Which orbitals give the best lower bound from a few operators: 5 electrons in 5 orbitals of HOCH₂···H···AlH₂ with H1 1.32 Å from C and 1.78 Å from Al

The reacting complex HOCH₂···H···AlH₂, with H1 1.32 Å from C and 1.78 Å from Al, in a straight line. We keep 5 electrons in 5 delocalized ROHF/cc-pVDZ orbitals of the doublet, named by their main parts, and freeze the other 28. Filled in the mean field: 1 = σ(C–H1–Al) − p(O), 2 = σ(C–H1–Al) + p(O). Half filled: 3 = sp(C) − sp(Al). Empty: 4 = p(Al), 5 = σ*(C–H1–Al).

Let a_p and b_p remove an up and a down electron from orbital p, and E_pq = a_p†a_q + b_p†b_q. Then H = Σ h_pq E_pq + ½ Σ (pq|rs) (E_pq E_rs − δ_qr E_ps) is defined by these rounded integrals, with h_pq = h_qp and (pq|rs) = (qp|rs) = (rs|pq). Any others are set to zero. That can drop small repulsion integrals. With that and the rounding, this H is only a model of the active space. Energies are in millihartree.
h11 = −2068, h22 = −1949, h33 = −1342, h44 = −900, h55 = −1211, h12 = 20, h13 = −148, h14 = −5, h15 = 89, h23 = −76, h24 = −3, h25 = 50, h34 = −16, h35 = −238, h45 = −12
(11|11) = 499, (11|22) = 356, (11|33) = 355, (11|44) = 210, (11|55) = 489, (22|22) = 617, (22|33) = 244, (22|44) = 151, (22|55) = 297, (33|33) = 333, (33|44) = 256, (33|55) = 361, (44|44) = 312, (44|55) = 231, (55|55) = 525
(12|12) = 104, (13|13) = 73, (14|14) = 5, (15|15) = 104, (23|23) = 21, (24|24) = 2, (25|25) = 28, (34|34) = 27, (35|35) = 69, (45|45) = 11
(11|12) = 68, (11|13) = 64, (11|14) = 2, (11|15) = −59, (11|23) = 17, (11|25) = −44, (11|34) = 6, (11|35) = 79, (11|45) = 4, (22|12) = −131, (22|13) = 23, (22|15) = −17, (22|23) = 59, (22|24) = 3, (22|25) = 26, (22|34) = 4, (22|35) = 62, (22|45) = 3, (33|12) = 56, (33|13) = 13, (33|14) = 2, (33|15) = −7, (33|23) = −11, (33|25) = −15, (33|35) = 23, (33|45) = 3, (44|12) = 37, (44|13) = −36, (44|14) = −2, (44|15) = −12, (44|23) = −27, (44|24) = −2, (44|25) = −6, (44|35) = −43, (44|45) = −3, (55|12) = 97, (55|13) = 54, (55|14) = 2, (55|15) = −77, (55|23) = 3, (55|25) = −59, (55|34) = 5, (55|35) = 71, (55|45) = 3
(12|13) = 5, (12|15) = −38, (12|23) = −26, (12|25) = −39, (12|35) = −3, (13|14) = 3, (13|15) = 34, (13|23) = 28, (13|25) = 4, (13|34) = 3, (13|35) = 58, (13|45) = 2, (14|15) = 2, (14|24) = 3, (14|34) = −10, (14|35) = 2, (14|45) = 6, (15|23) = 13, (15|25) = 44, (15|35) = 24, (23|25) = 10, (23|35) = 24, (24|34) = −6, (24|45) = 3, (34|35) = 3, (34|45) = −16, (35|45) = 3

E₀ is the lowest energy of this finite-basis H for 5 electrons with total spin 1/2. ⟨H⟩ is linear in the moments γ_pq = ⟨E_pq⟩ and Γ(pq|rs) = ⟨E_pq E_rs⟩ − δ_qr γ_ps, the spin-free one- and two-electron reduced density matrices (RDMs). As H is real, we can take the state to be real, with γ_pq = γ_qp and Γ(pq|rs) = Γ(rs|pq) = Γ(qp|sr). Minimizing ⟨H⟩ over all values of the moments that meet a chosen set of necessary conditions is a semidefinite program, and gives a lower bound (the variational 2-RDM method, or bootstrap).

Our operators are the excitations E_pq, the triplet excitations M_pq = √6 b_p†a_q, the singlet pairs S_pq = b_q a_p + b_p a_q, the triplet pairs T_pq = √6 a_q a_p, the hole pairs S† and T†, and c_p = √2 a_p and c†. The square roots only clear fractions. Averaging a state over all directions of its spin leaves γ and Γ unchanged, so we always do so, for trial states too. Then γ and Γ determine the averages of our operators' products. Normal ordering gives
⟨S_pq†S_rs⟩ = Γ(pr|qs) + Γ(ps|qr)
⟨T_pq†T_rs⟩ = Γ(pr|qs) − Γ(ps|qr)
For holes, add 2δ_pq w_rs + 2δ_rs w_pq − δ_ps w_rq − δ_rq w_ps to each Γ(pq|rs), where w = δ − γ.

The N-representability conditions that we impose are:
- Sum rules, two for the number of electrons and one for the total spin: Σ γ_pp = 5, Σ_r Γ(pq|rr) = 4γ_pq and Σ Γ(pq|qp) = −4.
- Box bounds: 0 ≤ γ_pp ≤ 2, 0 ≤ Γ(pp|qq) ≤ 4, and any other γ is within ±1 and Γ within ±2.
- ⟨A†A⟩ ≥ 0 for each single operator A above.
- The square O†O has ⟨O†O⟩ ≥ 0 for every real combination O of the operators in a chosen basis, so that their moment matrix ⟨A†B⟩ is positive semidefinite. It has a block for each type of operator, and the constant 1 counts as type E. Complete blocks give the P (S, T), Q (S†, T†) and G (E, M) conditions.

This H is small enough to diagonalize, so we do that first. To make a trial state, we take the main kets of the exact lowest state, and optimize and round their amplitudes. This trial state, which we don't normalize, gives an upper bound. In its kets, pq creates the singlet pair a_p†b_q† + a_q†b_p†, pp creates a_p†b_p†, and a lone p creates a_p†.
ψ = 200|11 22 3⟩ − 15|13 22 5⟩ − 14|22 55 3⟩ − 7|15 22 3⟩ + 6|12 55 3⟩ + 5|22 33 5⟩ − 4|11 23 5⟩ − 4|11 55 3⟩ + 3|11 35 2⟩ + 3|22 55 1⟩ + 2|15 33 2⟩ − 2|22 44 1⟩ − |13 22 4⟩
Its energy is U ≈ −5959.615, and its correlation energy, counted from its first ket, is 20. The orbitals hold 1.98, 2.00, 1.00, 0.00 and 0.03 electrons, each rounded separately. By the gap we mean U minus the lower bound, and by a gain or loss a rise or fall of the lower bound. We also solve with complete blocks beforehand, and use that bound and E₀ to judge our progress and decide when to stop.

We start with these operators in the basis:
Complete blocks: E, M
The bound is then −5975.49.

A complete block is the same condition in any orbitals, but a few operators are not, and nor are the box bounds. We add up to 12 operators in these orbitals, and then start again in localized orbitals that span the same space. To set that budget, we made a first run in each set of orbitals, not shown here. Each could go past 12 operators while its gap was still large, but had to stop once it had 24 or more. They added 12 and 12 respectively. We took the smallest number, but at least 12. At each step we look for single operators or small groups that would rule out the current minimizer, and shortlist them, mainly by cheap estimates that use ψ. We try each candidate by solving again, and keep the one that raises the bound most per operator. Those that we show or work through are picked afterwards: the winner, and a sample that favours large gains and violations. Choices are made before rounding, and ties or very near ties are broken arbitrarily. Gains, losses and computed bounds follow from the rounded gaps, so a very small gain or loss shows as zero. Moments, matrix entries, weights and other diagnostics are each rounded from unrounded values, so they can disagree in the last digits, or show as zero when small. Numbers are computed in floating point unless they are called proved. Proved bounds are rounded outwards, and the windows between them come from the printed numbers, as do percentages. By the minimizer we mean the optimal moments, taken near their analytic centre if they aren't unique.

The dual solution is a certificate: it writes ⟨H⟩ as the bound plus nonnegative terms, such as weighted squares. A term's slack is its value in ψ, so the slacks add up to the gap and show where the bound, or ψ, falls short. In a tight certificate, an operator's square can therefore have a large weight only if the operator nearly annihilates ψ. A certificate's split into squares isn't unique, so squares that we quote in different places can come from different splits. If a square averages to −v at the minimizer, forcing it up to zero should raise the bound by about kv²/2, where k is its stiffness. A new operator often gains more than that, since it allows other squares too. One extra solve gives the stiffness of every square: 1/k = gᵀ(∇²Φ)⁻¹g, where g is the gradient of that average with respect to the independent moments, and Φ = −μ Σ log det is the interior-point solver's barrier, summed over the blocks and scalar inequalities, at the central path's point with μ = gap/200.

Step 1. The gap is 15.87. We try 22 candidates, and show 6.
Slack in each block or other part of the certificate, leaving out any that rounds to zero: E 7.3, M 8.6.
Terms with most slack, taking at most one from each block: the square of E45 − 0.86 E34 + 0.46 E14 + 0.98 + … with weight 26 has 3.5; the square of M13 + 0.87 M35 + 0.5 M23 + 0.36 M15 + … with weight 23 has 2.6.
(a) The minimizer has Γ(34|34) = −0.33 (0.00 in ψ; coefficient 27 in ⟨H⟩, counting every term with this moment), Γ(33|33) = 0.03 and Γ(44|44) = 0. For O = S44 + 0.9 S33,
⟨O†O⟩ = 2Γ(44|44) + 1.62Γ(33|33) + 3.6Γ(34|34) = 0.00 + 0.05 − 1.19 = −1.14, against less than 0.01 in ψ.
Adding S33 and S44 would give the enlarged matrix the lowest eigenvalue −0.62, whose eigenvector's square has stiffness 50, which suggests a gain of 10. They gain 3.95.
(b) The minimizer has Γ(13|13) = −0.130 (0.00 in ψ; coefficient 73 in ⟨H⟩), γ11 = 1.966, γ33 = 0.89, γ55 = 0.03, Γ(11|11) = 1.959, Γ(15|15) = −0.20, Γ(35|35) = −0.08 and Γ(55|55) = 0.03. For O = S11† + 0.5 S33† + 0.1 S55†,
⟨O†O⟩ = [4 − 4γ11 + 2Γ(11|11)] + 0.25[4 − 4γ33 + 2Γ(33|33)] + 0.01[4 − 4γ55 + 2Γ(55|55)] + 2Γ(13|13) + 0.4Γ(15|15) + 0.2Γ(35|35) = 0.054 + 0.125 + 0.039 − 0.260 − 0.080 − 0.016 = −0.138, against 0.006 in ψ.
Adding S11†, S33† and S55† would give eigenvalue −0.11 and stiffness 140, so we expect 0.85. They gain 1.27.
(c) The minimizer has Γ(15|53) = −0.004 (0.005 in ψ; coefficient 48 in ⟨H⟩) and Γ(12|55) = −0.024 (−0.015 in ψ; coefficient 194 in ⟨H⟩). For A = T15, B = T35 and C = T25,
⟨A†A⟩ = Γ(11|55) − Γ(15|51) = 0.015
⟨A†B⟩ = Γ(13|55) − Γ(15|53) = 0.006, ⟨B†B⟩ = Γ(33|55) − Γ(35|53) = 0.006
⟨A†C⟩ = Γ(12|55) − Γ(15|52) = −0.035, ⟨B†C⟩ = Γ(23|55) − Γ(25|53) = 0.012, ⟨C†C⟩ = Γ(22|55) − Γ(25|52) = 0.057
So O = A − 0.7B + 0.6C has ⟨O†O⟩ = −0.022, against 0.059 in ψ.
Adding T15, T25 and T35 would give eigenvalue −0.013 and stiffness 1800, so we expect 0.15. They gain 0.22.
Gains from other candidates: S33 and S55 → 0.59; S34 and S45 → 0.38; T34, T35 and T45 → 0.04.
We keep S33 and S44.

Step 2. The gap is 11.92. We try 22 candidates, and show 8.
(a) The minimizer has Γ(35|35) = −0.087 (0.00 in ψ; coefficient 69 in ⟨H⟩), Γ(33|33) = 0.02 and Γ(55|55) = 0.03. For O = S33 + S55,
⟨O†O⟩ = 2Γ(33|33) + 2Γ(55|55) + 4Γ(35|35) = 0.04 + 0.06 − 0.35 = −0.25, against 0.032 in ψ.
Adding S55 would give eigenvalue −0.13 and stiffness 120, so we expect 1.0. It gains 0.93.
(b) The minimizer has Γ(14|34) = 0.094 (0.01 in ψ; coefficient −20 in ⟨H⟩), Γ(11|33) = 1.95, Γ(13|31) = −0.96 and Γ(44|44) = 0.000. For O = S44 − 0.2 S13,
⟨O†O⟩ = 2Γ(44|44) + 0.04[Γ(11|33) + Γ(13|31)] − 0.8Γ(14|34) = 0.000 + 0.040 − 0.075 = −0.035, against 0.032 in ψ.
Adding S13 would give eigenvalue −0.034 and stiffness 590, so we expect 0.34. It gains 0.61.
Gains from other candidates: S23 → 0.22; S11†, S22† and S33† → 1.23; S11† and S33† → 0.92; S11†, S33† and S55† → 1.68; S12† and S22† → 0.57; T15, T25 and T35 → 0.25.
We keep S55, which takes a singlet pair from σ*(C–H1–Al). Since S55 takes an electron from the nearly empty σ*(C–H1–Al), it nearly annihilates ψ, and its square averages to only 0.029 there. The new certificate has S55 in the square of S33 + 0.99 S55 + 0.1 S44, with weight 6.8, and its cross terms with S55 supply 27 of the coefficient 69 of Γ(35|35) in ⟨H⟩.

Step 3. The gap is 10.99. We try 22 candidates.
Terms with most slack: the square of M13 + 0.68 M35 − 0.6 M55 + 0.48 M23 + … with weight 24 has 2.8; the square of E35 + 0.95 E55 + 0.92 E13 − 3.83 + … with weight 121 has 1.9.
The off-diagonal moments that lower the minimizer's energy most, relative to ψ, are Γ(13|13) = −0.12 (0.00 in ψ; coefficient 73 in ⟨H⟩), Γ(15|15) = −0.19 (−0.14 in ψ; coefficient 104 in ⟨H⟩) and γ35 = 0.016 (0.004 in ψ; coefficient −476 in ⟨H⟩).
As a check, we then solve for each operator not yet in block S, with these gains: S11 → 0.73; S12 → 0.14; S13 → 0.53; S14 → 0.01; S15 → 0.08; S22 → 0.18; S23 → 0.20; S24 → 0.00; S25 → 0.00; S34 → 0.01; S35 → 0.14; S45 → 0.03.
The best of these is also the best of our candidates. We keep S11, which takes a singlet pair from σ(C–H1–Al) − p(O). To see why S55 and S11 go together, note that S55|22 55 3⟩ = S11|11 22 3⟩. These kets have amplitudes −14 and 200 in ψ, so they cancel in S55 + 0.07 S11. Its square averages to 0.010 in ψ, against 0.029 for S55 alone. The new certificate has S11 in the square of S55 + 0.79 S33 + 0.31 S44 + 0.13 S11, with weight 11, and its cross terms with S11 supply 1.8 of the coefficient 5 of Γ(14|14) in ⟨H⟩.

Step 4. The gap is 10.26. We try 22 candidates, and show 11.
Slack by part: E 4.3, M 5.7, S 0.3.
(a) The minimizer has Γ(12|55) = −0.024 (−0.015 in ψ; coefficient 194 in ⟨H⟩) and Γ(11|55) = 0.008 (0.018 in ψ). For A = T15, B = T25 and C = T35,
⟨A†A⟩ = Γ(11|55) − Γ(15|51) = 0.014
⟨A†B⟩ = Γ(12|55) − Γ(15|52) = −0.036, ⟨B†B⟩ = Γ(22|55) − Γ(25|52) = 0.051
⟨A†C⟩ = Γ(13|55) − Γ(15|53) = 0.003, ⟨B†C⟩ = Γ(23|55) − Γ(25|53) = 0.006, ⟨C†C⟩ = Γ(33|55) − Γ(35|53) = 0.01
So O = A + 0.6B − 0.3C has ⟨O†O⟩ = −0.014, against 0.039 in ψ.
Adding T15, T25 and T35 would give eigenvalue −0.0093 and stiffness 2000, so we expect 0.09. They gain 0.11.
(b) The minimizer has Γ(14|34) = 0.091 (0.01 in ψ; coefficient −20 in ⟨H⟩), Γ(11|33) = 1.94, Γ(13|31) = −0.96 and Γ(44|44) = 0.000. For O = S44 − 0.2 S13,
⟨O†O⟩ = 2Γ(44|44) + 0.04[Γ(11|33) + Γ(13|31)] − 0.8Γ(14|34) = 0.000 + 0.039 − 0.073 = −0.034, against 0.032 in ψ.
Adding S13 would give eigenvalue −0.034 and stiffness 700, so we expect 0.40. It gains 0.64.
(c) The minimizer has Γ(12|55) = −0.024 (−0.015 in ψ; coefficient 194 in ⟨H⟩), Γ(11|55) = 0.008 (0.018 in ψ), Γ(15|52) = 0.011 (0.005 in ψ; coefficient 88 in ⟨H⟩), Γ(15|51) = −0.006, Γ(22|55) = 0.034 and Γ(25|52) = −0.017. For O = T15 + 0.6 T25,
⟨O†O⟩ = [Γ(11|55) − Γ(15|51)] + 0.36[Γ(22|55) − Γ(25|52)] + 1.2[Γ(12|55) − Γ(15|52)] = 0.0140 + 0.0184 − 0.0420 = −0.0096, against 0.030 in ψ.
Adding T15 and T25 would give eigenvalue −0.0078 and stiffness 2500, so we expect 0.08. They gain 0.10.
Gains from other candidates: S13 and S35 → 0.95; S22 → 0.19; S23 → 0.18; S35 → 0.14; S11†, S22† and S33† → 1.00; S11† and S33† → 0.73; S11†, S33† and S55† → 1.15; S22† and S55† → 0.10.
We keep S13, which takes a singlet pair from σ(C–H1–Al) − p(O) and sp(C) − sp(Al). The new certificate has S13 in the square of S44 − 0.07 S13 − 0.06 S55 + 0.04 S33 + …, with weight 46, and its cross terms with S13 supply −14 of the coefficient −20 of Γ(14|34) in ⟨H⟩.

Step 5. The gap is 9.62. We try 22 candidates, and show 13.
(a) The minimizer has Γ(24|34) = 0.069 (0.00 in ψ; coefficient −12 in ⟨H⟩), Γ(22|33) = 1.96, Γ(23|32) = −0.98 and Γ(44|44) = 0.0028. For O = S44 − 0.1 S23,
⟨O†O⟩ = 2Γ(44|44) + 0.01[Γ(22|33) + Γ(23|32)] − 0.4Γ(24|34) = 0.0056 + 0.0098 − 0.0276 = −0.0122, against 0.010 in ψ.
Adding S23 would give eigenvalue −0.021 and stiffness 790, so we expect 0.17. It gains 0.34.
(b) The minimizer has Γ(13|13) = −0.10 (0.00 in ψ; coefficient 73 in ⟨H⟩) and Γ(23|23) = −0.06 (0.00 in ψ; coefficient 21 in ⟨H⟩). For A = S11†, B = S33†, C = S22† and D = S55†,
⟨A†A⟩ = 4 − 4γ11 + 2Γ(11|11) = 0.04
⟨A†B⟩ = 2Γ(13|13) = −0.21, ⟨B†B⟩ = 4 − 4γ33 + 2Γ(33|33) = 0.10
⟨A†C⟩ = 2Γ(12|12) = 0.01, ⟨B†C⟩ = 2Γ(23|23) = −0.11, ⟨C†C⟩ = 4 − 4γ22 + 2Γ(22|22) = 0
⟨A†D⟩ = 2Γ(15|15) = −0.36, ⟨B†D⟩ = 2Γ(35|35) = −0.01, ⟨C†D⟩ = 2Γ(25|25) = −0.19, ⟨D†D⟩ = 4 − 4γ55 + 2Γ(55|55) = 3.94
So O = A + B + 0.6C + 0.1D has ⟨O†O⟩ = −0.46, against 0.005 in ψ.
Adding S11†, S22†, S33† and S55† would give eigenvalue −0.19 and stiffness 62, so we expect 1.1. They gain 1.74.
Gains from other candidates: S12 → 0.31; S12, S23 and S35 → 1.10; S23 and S35 → 0.70; S35 → 0.31; S45 → 0.04; S11†, S22† and S33† → 1.06; S11† and S33† → 0.81; S11†, S33† and S55† → 1.28; S22† and S33† → 0.32; S22† and S35† → 0.05; T15 and T25 → 0.03.
We keep S11†, S22†, S33† and S55†. Note that S11†|22 55 3⟩ = S55†|11 22 3⟩. These kets have amplitudes −14 and 200 in ψ, so they cancel in S11† + 0.07 S55†. Its square averages to 0.0025 in ψ, against 0.022 for S11† alone. The new certificate has S55† in the square of S11† + 0.82 S22† + 0.44 S33† + 0.12 S55†, with weight 14, and its cross terms with S55† supply 5.5 of the coefficient 28 of Γ(25|25) in ⟨H⟩.

Step 6. The gap is 7.88. We try 24 candidates, and show 10.
Off the diagonal, the energy is lowered most by γ35 = 0.016 (0.004 in ψ; coefficient −476 in ⟨H⟩), Γ(15|15) = −0.171 (−0.137 in ψ; coefficient 104 in ⟨H⟩) and Γ(13|23) = −0.05 (0.00 in ψ; coefficient 56 in ⟨H⟩).
add | lowest eigenvector of the enlarged matrix | eigenvalue −v | eigenvector's square in ψ | k | kv²/2 | gain
S12 | 0.7 S55 + 0.6 S33 + 0.4 S44 + 0.1 S12 + … | −0.023 | 0.013 | 1500 | 0.40 | 0.34
S15 | 0.6 S44 − 0.6 S15 + 0.3 S33 + 0.3 S55 + … | −0.0051 | 0.0059 | 2500 | 0.03 | 0.08
S34 | 0.7 S34 − 0.6 S44 + 0.3 S55 + 0.2 S33 + … | −0.0047 | 0.0028 | 76 | <0.01 | 0.03
S35 | 0.7 S35 − 0.6 S44 + 0.4 S33 + 0.2 S55 + … | −0.048 | 0.0076 | 250 | 0.29 | 0.57
S12† | 0.8 S12† + 0.5 S33† + 0.3 S11† − 0.1 S22† + … | −0.064 | 0.0019 | 140 | 0.29 | 1.17
S13† | 0.8 S11† − 0.5 S22† + 0.3 S33† − 0.2 S13† + … | −0.0014 | 0.00050 | 4700 | <0.01 | 0.02
S23† | 0.7 S11† − 0.6 S23† + 0.3 S33† − 0.1 S22† + … | −0.0083 | 0.0021 | 1300 | 0.04 | 0.12
S25† | 0.9 S22† + 0.4 S25† − 0.07 S11† + 0.04 S33† + … | −0.0013 | 0.00071 | 13000 | 0.01 | 0.03
S35† | 0.7 S22† + 0.6 S11† + 0.3 S33† + 0.1 S35† + … | −0.012 | 0.0081 | 2800 | 0.20 | 0.27
T34, T35, T45 | 0.9 T34 + 0.4 T45 + 0.2 T35 | −0.0024 | 0.0013 | 450 | <0.01 | 0.00
We keep S12†, which puts a singlet pair into σ(C–H1–Al) − p(O) and σ(C–H1–Al) + p(O). The operator S12† − 2.2 S22† puts an electron into the combination of orbitals φ1 − 2.2φ2 (where φ_p is orbital p), which already holds 2.00 electrons. So its square averages to only 0.00087 in ψ, against 0.0036 for S12† alone. The new certificate has S12† in the square of S12† − 0.95 S22† + 0.06 S33† − 0.03 S11† + …, with weight 76, and its cross terms with S12† supply 19 of the coefficient 56 of Γ(13|23) in ⟨H⟩.

In tables, O combines the new operators, and perhaps some already in the basis, so that its square has a negative average at the minimizer.

Steps 7 and 8, showing only what we keep:
step | gap | add | O | ⟨O†O⟩ | in ψ | gain
7 | 6.71 | S35 | S44 − 0.9 S35 − 0.2 S13 | −0.068 | 0.012 | 0.62
8 | 6.09 | S35† | S11† + S22† + 0.5 S33† + 0.1 S35† + 0.1 S55† | −0.020 | 0.0030 | 0.37

With 12 operators added, the bound is −5965.34 and the gap is 5.72.

The sum-of-squares certificate for the conditions that we chose, rounded to rational numbers and verified in exact arithmetic, proves E₀ ≥ −5965.34. These are some of its main squares:
weight | operator | slack
256 | E55 + 0.82 E11 + 0.46 E35 − 2.37 + … | 0.6
134 | M15 + 0.23 M25 + 0.17 M22 + 0.14 M35 + … | 0.5
105 | E15 + 0.6 E35 + 0.38 E23 − 1.07 + … | 0.4
The sum E11 + E55 counts the electrons in σ(C–H1–Al) − p(O) and σ*(C–H1–Al) together, and that number fluctuates much less than its parts: its variance is 0.0061 in ψ, against 0.039 for E55 alone.

With the trial state, we have proved −5965.34 ≤ E₀ ≤ −5959.61, a window of 5.73, or 29% of ψ's correlation energy. Our earlier diagonalization gave E₀ ≈ −5959.99, so the lower bound is off by 5.35 and the upper by 0.38.

Now take localized orbitals. In terms of the first set of orbitals χ, they are:
1 = σ(C–H1–Al) ≈ 0.93χ1 + 0.37χ2
2 = p(O) ≈ −0.37χ1 + 0.93χ2
3 = sp(C) − sp(Al) ≈ χ3
4 = p(Al) ≈ χ4
5 = σ*(C–H1–Al) ≈ χ5
The integrals are rounded afresh, so E₀ may change a little:
h11 = −2038, h22 = −1979, h33 = −1342, h44 = −900, h55 = −1211, h12 = 56, h13 = −166, h14 = −7, h15 = 101, h23 = −16, h24 = −1, h25 = 14, h34 = −12, h35 = −238, h45 = −6
(11|11) = 573, (11|22) = 256, (11|33) = 378, (11|44) = 227, (11|55) = 530, (22|22) = 745, (22|33) = 220, (22|44) = 134, (22|55) = 257, (33|33) = 333, (33|44) = 256, (33|55) = 361, (44|44) = 313, (44|55) = 231, (55|55) = 525
(12|12) = 3, (13|13) = 85, (14|14) = 6, (15|15) = 124, (23|23) = 10, (25|25) = 8, (34|34) = 27, (35|35) = 69, (45|45) = 11
(11|12) = 5, (11|13) = 60, (11|14) = 4, (11|15) = −96, (11|23) = −19, (11|25) = −27, (11|34) = 5, (11|35) = 75, (11|45) = −2, (22|12) = −10, (22|13) = 49, (22|15) = 20, (22|23) = 57, (22|24) = 2, (22|25) = 39, (22|34) = 3, (22|35) = 66, (33|12) = 3, (33|13) = 8, (33|14) = 2, (33|15) = −12, (33|23) = −15, (33|25) = −11, (33|35) = 23, (44|12) = 7, (44|13) = −43, (44|14) = −2, (44|15) = −13, (44|23) = −12, (44|25) = −2, (44|35) = −43, (44|45) = −2, (55|12) = 5, (55|13) = 51, (55|14) = 4, (55|15) = −93, (55|23) = −17, (55|25) = −26, (55|34) = 3, (55|35) = 72, (55|45) = −2
(12|13) = −11, (12|15) = −14, (12|35) = −8, (13|14) = 2, (13|15) = 36, (13|23) = 2, (13|25) = −7, (13|34) = 2, (13|35) = 63, (14|34) = −12, (14|35) = 2, (14|45) = 6, (15|23) = 2, (15|25) = 6, (15|35) = 23, (15|45) = 3, (23|25) = 7, (24|34) = −2, (25|35) = −8, (34|35) = 3, (34|45) = −16

As before, we first diagonalize H, solve with complete blocks, and make a trial state:
ψ = 200|11 22 3⟩ − 17|22 55 3⟩ + 16|22 35 1⟩ + 8|15 22 3⟩ − 7|11 22 4⟩ + 6|22 33 5⟩ − 3|22 44 1⟩ + 3|22 55 1⟩ − 2|13 22 4⟩ + |12 55 3⟩ − |22 44 3⟩ − |25 33 1⟩
Its energy is U ≈ −5958.827, and its correlation energy, counted from its first ket, is 20. The orbitals hold 1.97, 2.00, 1.00, 0.00 and 0.03 electrons.

With the same starting basis, the bound is −5973.00.

Step 1. The gap is 14.17. We try 22 candidates, and show 7.
Slack by part: box bounds 0.1, single operators 0.1, E 6.6, M 7.4.
Terms with most slack: the square of E34 − 0.97 E45 − 0.61 E14 − 0.81 + … with weight 22 has 3.3; the square of M13 + 0.82 M35 + 0.15 M11 − 0.13 M31 + … with weight 35 has 2.5.
Off the diagonal, the energy is lowered most by Γ(13|13) = −0.13 (0.00 in ψ; coefficient 85 in ⟨H⟩), Γ(15|15) = −0.24 (−0.17 in ψ; coefficient 124 in ⟨H⟩), Γ(34|34) = −0.29 (0.00 in ψ; coefficient 27 in ⟨H⟩) and Γ(35|35) = −0.08 (0.00 in ψ; coefficient 69 in ⟨H⟩).
add | eigenvector | −v | in ψ | k | kv²/2 | gain
S33, S44 | 0.7 S44 + 0.7 S33 | −0.56 | 0.002 | 43 | 6.7 | 3.37
S33, S55 | 0.7 S33 + 0.7 S55 | −0.12 | 0.016 | 110 | 0.79 | 0.74
S34, S44 | 0.7 S34 − 0.7 S44 | −0.027 | 0.0008 | 93 | 0.03 | 0.04
S34, S45 | 0.7 S34 − 0.7 S45 | −0.037 | 0.0001 | 490 | 0.34 | 0.49
S11†, S33†, S44† | 0.8 S11† + 0.5 S33† + 0.1 S44† | −0.12 | 0.080 | 110 | 0.79 | 0.96
S11†, S33†, S55† | 0.9 S11† + 0.5 S33† + 0.1 S55† | −0.13 | 0.013 | 150 | 1.3 | 1.96
S22†, S33† | S22† + 0.2 S33† | −0.018 | 0.0002 | 410 | 0.07 | 0.24
We keep S33 and S44. The new certificate has S33 in the square of S44 + 0.09 S33, with weight 55, and its cross terms with S33 supply 21 of the coefficient 27 of Γ(34|34) in ⟨H⟩.

Step 2. The gap is 10.80. We try 24 candidates.
As a check, we then solve for each operator not yet in block S, with these gains: S11 → 0.06; S12 → 0.02; S13 → 1.00; S14 → 0.04; S15 → 0.15; S22 → 0.01; S23 → 0.13; S24 → 0.01; S25 → 0.00; S34 → 0.02; S35 → 0.08; S45 → 0.05; S55 → 1.27.
The best of these is also the best of our candidates. We keep S55, which takes a singlet pair from σ*(C–H1–Al). Since S55 takes an electron from the nearly empty σ*(C–H1–Al), it nearly annihilates ψ, and its square averages to only 0.029 there. The new certificate has S55 in the square of S33 + 0.78 S55 + 0.21 S44, with weight 9.1, and its cross terms with S55 supply 28 of the coefficient 69 of Γ(35|35) in ⟨H⟩.

Step 3. The gap is 9.53. We try 23 candidates, and show 7.
Terms with most slack: the square of M13 + 0.63 M35 + 0.22 M11 − 0.21 M15 + … with weight 34 has 2.4; the square of E13 + 0.91 E35 − 0.77 E44 + 0.58 + … with weight 137 has 1.9.
add | eigenvector | −v | in ψ | k | kv²/2 | gain
S11 | 0.7 S55 + 0.7 S33 + 0.1 S11 + 0.1 S44 | −0.061 | 0.017 | 1000 | 1.9 | 0.92
S13 | S44 − 0.2 S13 + 0.03 S33 + … | −0.033 | 0.022 | 980 | 0.53 | 0.83
S11†, S33† | 0.8 S11† + 0.6 S33† | −0.12 | 0.022 | 99 | 0.71 | 0.91
S11†, S33†, S55† | 0.8 S11† + 0.6 S33† + 0.1 S55† | −0.16 | 0.008 | 110 | 1.4 | 1.96
S22†, S23† | 0.8 S22† + 0.6 S23† | −0.0091 | 0.00001 | 4000 | 0.17 | 0.33
S22†, S33† | 0.9 S22† + 0.5 S33† | −0.067 | 0.0014 | 80 | 0.18 | 0.35
T23†, T25† | 0.8 T23† + 0.6 T25† | −0.0055 | 0.00004 | 3600 | 0.05 | 0.10
We keep S11, which takes a singlet pair from σ(C–H1–Al). Note that S55|22 55 3⟩ = S11|11 22 3⟩. These kets have amplitudes −17 and 200 in ψ, so they cancel in S55 + 0.085 S11. Its square averages to 0.0011 in ψ, against 0.029 for S55 alone. The new certificate has S11 in the square of S55 + 0.9 S33 + 0.43 S44 + 0.16 S11, with weight 10, and its cross terms with S11 supply 2.6 of the coefficient 6 of Γ(14|14) in ⟨H⟩.

Step 4. The gap is 8.61. We try 22 candidates, and show 10.
(a) The minimizer has Γ(13|13) = −0.099 (0.00 in ψ; coefficient 85 in ⟨H⟩), Γ(23|23) = −0.059 (0.00 in ψ; coefficient 10 in ⟨H⟩), γ11 = 1.966, γ22 = 1.99, γ33 = 0.967, Γ(11|11) = 1.96, Γ(12|12) = 0.002, Γ(22|22) = 1.98 and Γ(33|33) = 0.01. For O = S11† + S33† + 0.8 S22†,
⟨O†O⟩ = [4 − 4γ11 + 2Γ(11|11)] + [4 − 4γ33 + 2Γ(33|33)] + 0.64[4 − 4γ22 + 2Γ(22|22)] + 4Γ(13|13) + 3.2Γ(12|12) + 3.2Γ(23|23) = 0.06 + 0.15 + 0.00 − 0.40 + 0.01 − 0.19 = −0.37, against 0.039 in ψ.
Adding S11†, S22† and S33† would give eigenvalue −0.14 and stiffness 73, so we expect 0.72. They gain 0.85.
(b) The minimizer has Γ(14|34) = 0.094 (0.01 in ψ; coefficient −24 in ⟨H⟩), Γ(11|33) = 1.90, Γ(13|31) = −0.94 and Γ(44|44) = 0.000. For O = S44 − 0.2 S13,
⟨O†O⟩ = 2Γ(44|44) + 0.04[Γ(11|33) + Γ(13|31)] − 0.8Γ(14|34) = 0.000 + 0.038 − 0.075 = −0.037, against 0.029 in ψ.
Adding S13 would give eigenvalue −0.036 and stiffness 1100, so we expect 0.71. It gains 0.99.
Gains from other candidates: S13 and S35 → 1.40; S15 → 0.18; S22 → 0.10; S23 → 0.07; S35 → 0.21; S45 → 0.11; S11† and S33† → 0.58; S11†, S33† and S55† → 1.35.
We keep S13, which takes a singlet pair from σ(C–H1–Al) and sp(C) − sp(Al).

Steps 5 to 9, showing only what we keep:
step | gap | add | O | ⟨O†O⟩ | in ψ | gain
5 | 7.62 | S11†, S33†, S55† | S11† + 0.7 S33† + 0.1 S55† | −0.19 | 0.008 | 1.48
6 | 6.14 | S35 | S44 − 0.9 S35 − 0.2 S13 | −0.076 | 0.0069 | 0.74
7 | 5.40 | S22† | S22† + 0.5 S33† | −0.067 | 0.0016 | 0.49
8 | 4.91 | S35† | S22† + 0.1 S35† | −0.0052 | 0.010 | 0.40
9 | 4.51 | S23† | S22† + S23† | −0.012 | <0.0001 | 0.37

With 12 operators added, the bound is −5962.97 and the gap is 4.14.

The sum-of-squares certificate for the conditions that we chose, rounded to rational numbers and verified in exact arithmetic, proves E₀ ≥ −5962.97. These are some of its main squares:
weight | operator | slack
153 | M15 + 0.13 M11 + 0.12 M55 + 0.1 M21 + … | 0.57
137 | E55 + 0.98 E11 − 0.48 E15 − 2.25 + … | 0.23
114 | E13 + 0.58 E35 − 0.56 E44 + 0.45 + … | 0.92

With the trial state, we have proved −5962.97 ≤ E₀ ≤ −5958.82, a window of 4.15, or 21% of ψ's correlation energy. Our earlier diagonalization gave E₀ ≈ −5959.11, so the lower bound is off by 3.86 and the upper by 0.29.

Each set of orbitals has its own trial state, and complete blocks would leave them gaps of 2.329 and 2.184. So to compare them, we give how far each gap is above that:
operators added, at most | delocalized orbitals | localized orbitals
0 | 13.54 | 11.99
2 | 9.59 | 8.62
5 | 7.29 | 5.44
7 | 7.29 | 5.44
10 | 4.38 | 2.73
12 | 3.39 | 1.96